The hyperfine ground state of an organic triplet with 16 nuclei

A spin 1, S₁, has H = Σ A S₁·I (model values, MHz) with 4 × ¹H (I = 1/2, A = 30), 4 × ¹³C (I = 1/2, A = 12), 1 × ¹H (I = 1/2, A = 5), 1 × ¹H (I = 1/2, A = 2), 2 × ¹H (I = 1/2, A = 1), 2 × ¹³C (I = 1/2, A = −6) and 2 × ¹H (I = 1/2, A = −40). Bound the lowest energy E₀.

Bounds are rounded outwards (lower ones down, upper ones up), term by term in the sums for δ. Errors come from the printed bounds.

E₀ is at least the sum of the minima of H's parts, and for spins a ≤ b a dot product lies between −a(b+1) and ab. Nucleus by nucleus, E₀ ≥ −4×30×(1/2)×(1 + 1) − 4×12×(1/2)×(1 + 1) − 5×(1/2)×(1 + 1) − 2×(1/2)×(1 + 1) − 2×1×(1/2)×(1 + 1) − 2×6×1×(1/2) − 2×40×1×(1/2) = −223.

Call the groups' total spins S₂ to S₈. A star of bonds has no sign problem, so by Perron–Frobenius the ground state has each at its largest size, K = 4×1/2 = 2 for S₂, 4×1/2 = 2 for S₃, 1/2 for S₄, 1/2 for S₅, 2×1/2 = 1 for S₆, 2×1/2 = 1 for S₇ and 2×1/2 = 1 for S₈. Lieb–Mattis gives its total spin, S = |2 + 2 + 1/2 + 1/2 + 1 − 1 − 1 − 1| = 3. The collinear state gives E₀ ≤ −1×(30×2 + 12×2 + 5×1/2 + 2×1/2 + 1×1 + 6×1 + 40×1) = −134.5, and group by group E₀ ≥ −30×1×(2 + 1) − 12×1×(2 + 1) − 5×(1/2)×(1 + 1) − 2×(1/2)×(1 + 1) − 1×1×(1 + 1) − 6×1×1 − 40×1×1 = −181.

Slice the couplings into nested layers, each with one coupling to a sum of spins S(…):
  18 S₁·S₂ ≥ −18×1×(2 + 1) = −54
  7 S₁·S(2,3) ≥ −7×1×(4 + 1) = −35
  3 S₁·S(2,3,4) ≥ −3×1×(9/2 + 1) = −16.5
  S₁·S(2,3,4,5) ≥ −1×1×(5 + 1) = −6
  S₁·S(2…6) ≥ −1×1×(6 + 1) = −7
  −6 S₁·S₇ ≥ −6×1×1 = −6
  −40 S₁·S₈ ≥ −40×1×1 = −40
So E₀ ≥ −164.5.

The negative couplings give at least −46, and the positive ones can be treated better. Split S₁ into 2 spins 1/2, and minimize each alone. For spin 1/2 and A > 0 the ground state has every group up and the central spin down, mixed with single flip-flops. Its energy is −ΣAK/2 − δ, where the secular equation reads δ = Σ A²K/(2ΣAK + 2δ − A). Here 2ΣAK = 177 and A²K = 30²×2 = 1800, 12²×2 = 288, 5²×1/2 = 12.5, 2²×1/2 = 2, 1²×1 = 1. The right side falls with δ, so upper and lower bounds alternate, starting from half the largest A:
  δ ≤ 15 gives δ ≥ 1800/177 + 288/195 + 12.5/202 + 2/205 + 1/206 ≥ 10.16 + 1.47 + 0.06 + 0.009 + 0.004 = 11.703
  δ ≥ 11.703 gives δ ≤ 1800/170.406 + 288/188.406 + 12.5/195.406 + 2/198.406 + 1/199.406 ≤ 10.57 + 1.53 + 0.07 + 0.02 + 0.006 = 12.196
  δ ≤ 12.196 gives δ ≥ 1800/171.392 + 288/189.392 + 12.5/196.392 + 2/199.392 + 1/200.392 ≥ 10.502 + 1.52 + 0.063 + 0.01 + 0.004 = 12.099
  δ ≥ 12.099 gives δ ≤ 1800/171.198 + 288/189.198 + 12.5/196.198 + 2/199.198 + 1/200.198 ≤ 10.515 + 1.523 + 0.064 + 0.011 + 0.005 = 12.118
So E₀ ≥ −46 − 2×(177/4 + 12.118) = −158.736.

From above, couple spins of sizes a and b to c (a ⊗ b → c), step by step. In a coupled state Sᵢ acts as gᵢS(X) (projection theorem), with g = 1 at first. Joining X to Y adds the energy G times the product S(X)·S(Y), where G = Σ A gᵢgⱼ over the bonds between them:
  Align S(1,8) to 2: g = 1/2, inner bonds −40×1 = −40.
  Align S(2,3) to 4: g = 1/2.
  Align S(5,6) to 3/2: g = 1/3 for spin 1/2 and 2/3 for spin 1.
  S(1,8) with S(2,3), 2 ⊗ 4 → 2: product (6 − 6 − 20)/2 = −10, G = 30×(1/2)×(1/2) + 12×(1/2)×(1/2) = 10.5, energy −105; g scales by (6 − 10)/6 = −2/3 and 5/3.
  S(1,2,3,8) with S₄, 2 ⊗ 1/2 → 5/2: product (8.75 − 6 − 0.75)/2 = 1, G = 5×(−1/3) = −5/3, energy −5/3; g scales by (6 + 1)/8.75 = 4/5 and 1/5.
  S(1,2,3,4,8) with S₇, 5/2 ⊗ 1 → 3/2: product (3.75 − 8.75 − 2)/2 = −3.5, G = −6×(−4/15) = 1.6, energy −5.6; g scales by (8.75 − 3.5)/3.75 = 7/5 and −2/5.
  S(1,2,3,4,7,8) with S(5,6), 3/2 ⊗ 3/2 → 3: product (12 − 3.75 − 3.75)/2 = 2.25, G = 2×(−28/75)×(1/3) + 1×(−28/75)×(2/3) = −112/225, energy −1.12.
So E₀ ≤ −40 − 105 − 5/3 − 5.6 − 1.12 = −11504/75, with S = 3.

Diagonalizing 666 states certifies −156.78 ≤ E₀ ≤ −156.77 MHz. Measured from the upper end, and relative to the 22.27 that it gains below the collinear state, the errors are 297% for nuclei, 109% for groups, 35% for layers, 8.8% for δ and 15% for the coupled state. At total Sᶻ = 3, ⟨Sᶻ⟩ ≈ −0.611 for S₁, 1.375 for S₂, 1.629 for S₃, 0.457 for S₄, 0.487 for S₅, 0.992 for S₆, −0.689 for S₇ and −0.641 for S₈, which add up to it apart from rounding.